Three quarks of masses 1, 1 and 3/2 with a Coulomb strength of 0.4

In the 3D continuum (ħ = 1), with no exchange symmetry imposed, H = p₁²/2 + p₂²/2 + p₃²/3 + Σ (rᵢⱼ − 0.4/rᵢⱼ). Bound the lowest energy E at zero total momentum.

Final and intermediate bounds are rounded outwards (lower ones down, upper ones up), with their coefficients rounded in the safe direction. Gaps come from the printed numbers.

1. Sharing the kinetic energy. Each of these momenta is conjugate to its pair's separation, and is squared using p₁ + p₂ + p₃ = 0:
k₁₂ = p₁/2 − p₂/2, k₁₂² = p₁²/2 + p₂²/2 − p₃²/4
k₁₃ = 0.56p₁ − 0.44p₃, k₁₃² = 0.56p₁² − 0.2464p₂² + 0.44p₃²
k₂₃ = 0.56p₂ − 0.44p₃, k₂₃² = −0.2464p₁² + 0.56p₂² + 0.44p₃²
The kinetic energy is at least 0.647k₁₂² + 0.562k₁₃² + 0.562k₂₃², term by term:
p₁²: (1/2)·0.647 + 0.56·0.562 − 0.2464·0.562 ≤ 1/2
p₂²: (1/2)·0.647 − 0.2464·0.562 + 0.56·0.562 ≤ 1/2
p₃²: −(1/4)·0.647 + 0.44·0.562 + 0.44·0.562 ≤ 1/3

2. The pairs. H is at least the sum of three pair Hamiltonians, each its ak² plus its potential. If φu > 0 and Q = r(h − ε)(φu)/φ ≥ 0, then h ≥ ε, by Barta's inequality. The polynomial u is the series solution of Q = 0, cut off and rounded down.
As 0.647 ≥ 1/1.55, pair 12 is at least h/1.55, with h = −∇² − 0.62/r + 1.55r.
ε = 2.43, φ = exp(−2.4r): Q = −ru″ − (2 − 4.8r)u′ + (4.18 − 8.19r + 1.55r²)u.
Then u = 1 + 2.09r + 1.763r² + 0.7272r³ gives Q ≥ 0.0002r + 0.00064r² + 2.3119r³ − 3.2232r⁴ + 1.1271r⁵ ≥ 0, as 3.2232² ≤ 4·2.3119·1.1271.
As 0.562 ≥ 1/1.78, pairs 13 and 23 are each at least h/1.78, with h = −∇² − 0.712/r + 1.78r.
ε = 2.59, φ = exp(−2.5r): Q = −ru″ − (2 − 5r)u′ + (4.288 − 8.84r + 1.78r²)u.
Then u = 1 + 2.144r + 1.845r² + 0.7657r³ gives Q ≥ 0.003472r + 2.2753r³ − 3.4847r⁴ + 1.3629r⁵ ≥ 0, as 3.4847² ≤ 4·2.2753·1.3629.
So E ≥ 2.43/1.55 + 2.59/1.78 + 2.59/1.78 ≥ 4.477.

3. A Gaussian. Take ψ = exp(−(3r₁₂² + 4r₁₃² + 4r₂₃²)/2), and read its coefficients as conductances, with Laplacian
L = [7, −3, −4; −3, 7, −4; −4, −4, 8].
With node 3 grounded, its inverse is [7, 3; 3, 7]/40.
The resistances Rᵢⱼ are 8 (12), 7 (13) and 7 (23), over 40. Each component of rᵢⱼ has the variance Rᵢⱼ/2, so ⟨r⟩ = 2√(R/π) and ⟨1/r⟩ = 2/√(πR), while ⟨pᵢ²⟩ = 3Lᵢᵢ/2. The kinetic energy is (3/4)(7 + 7 + 8/(3/2)) = 29/2, Σ⟨1/r⟩ = 2√(40/π)·(1/√8 + 1/√7 + 1/√7) ≥ 7.9178, and Σ⟨r⟩ = 2(√8 + √7 + √7)/√(40π) ≤ 1.4487.

4. The upper bound. Stretching that state by t gives ⟨H⟩ ≤ 29/(2t²) + 1.4487t − 3.1671/t. At t = 2.45, E ≤ 4.673.

Result: 4.477 ≤ E ≤ 4.673. The gap is 8.1% of the trial state's kinetic energy, (29/2)/2.45² ≈ 2.42. Exact pair levels, which guided each ε, would give 4.601, and a basis of Gaussians gives 4.625 (both uncertified).

Second case. With no exchange symmetry imposed, H = p₁²/2 + p₂²/2 + p₃²/3 + Σ (rᵢⱼ − 1/rᵢⱼ).

1. Sharing the kinetic energy.
k₁₂ = p₁/2 − p₂/2, k₁₂² = p₁²/2 + p₂²/2 − p₃²/4
k₁₃ = 0.57p₁ − 0.43p₃, k₁₃² = 0.57p₁² − 0.2451p₂² + 0.43p₃²
k₂₃ = 0.57p₂ − 0.43p₃, k₂₃² = −0.2451p₁² + 0.57p₂² + 0.43p₃²
The kinetic energy is at least 0.629k₁₂² + 0.57k₁₃² + 0.57k₂₃², term by term:
p₁²: (1/2)·0.629 + 0.57·0.57 − 0.2451·0.57 ≤ 1/2
p₂²: (1/2)·0.629 − 0.2451·0.57 + 0.57·0.57 ≤ 1/2
p₃²: −(1/4)·0.629 + 0.43·0.57 + 0.43·0.57 ≤ 1/3

2. The pairs.
As 0.629 ≥ 1/1.59, pair 12 is at least h/1.59, with h = −∇² − 1.59/r + 1.59r.
ε = 1.30, φ = exp(−2.6r): Q = −ru″ − (2 − 5.2r)u′ + (3.61 − 8.06r + 1.59r²)u.
Then u = 1 + 1.805r + 1.307r² + 0.4460r³ gives Q ≥ 0.00005r + 0.00077r² + 0.90319r³ − 1.5167r⁴ + 0.70914r⁵ ≥ 0, as 1.5167² ≤ 4·0.90319·0.70914.
As 0.57 ≥ 1/1.76, pairs 13 and 23 are each at least h/1.76, with h = −∇² − 1.76/r + 1.76r.
ε = 1.19, φ = exp(−2.4r): Q = −ru″ − (2 − 4.8r)u′ + (3.04 − 6.95r + 1.76r²)u.
Then u = 1 + 1.52r + 0.827r² gives Q ≥ 0.0048r + 1.649r² − 3.073r³ + 1.455r⁴ ≥ 0, as 3.073² ≤ 4·1.649·1.455.
So E ≥ 1.30/1.59 + 1.19/1.76 + 1.19/1.76 ≥ 2.169.

3. A Gaussian. As in the last case.

4. The upper bound. Stretching that state by t gives ⟨H⟩ ≤ 29/(2t²) + 1.4487t − 7.9178/t. At t = 2.06, E ≤ 2.558.

Result: 2.169 ≤ E ≤ 2.558. The gap is 11.4% of the trial state's kinetic energy, (29/2)/2.06² ≈ 3.42. Exact pair levels would give 2.319, and a basis of Gaussians gives 2.399 (both uncertified).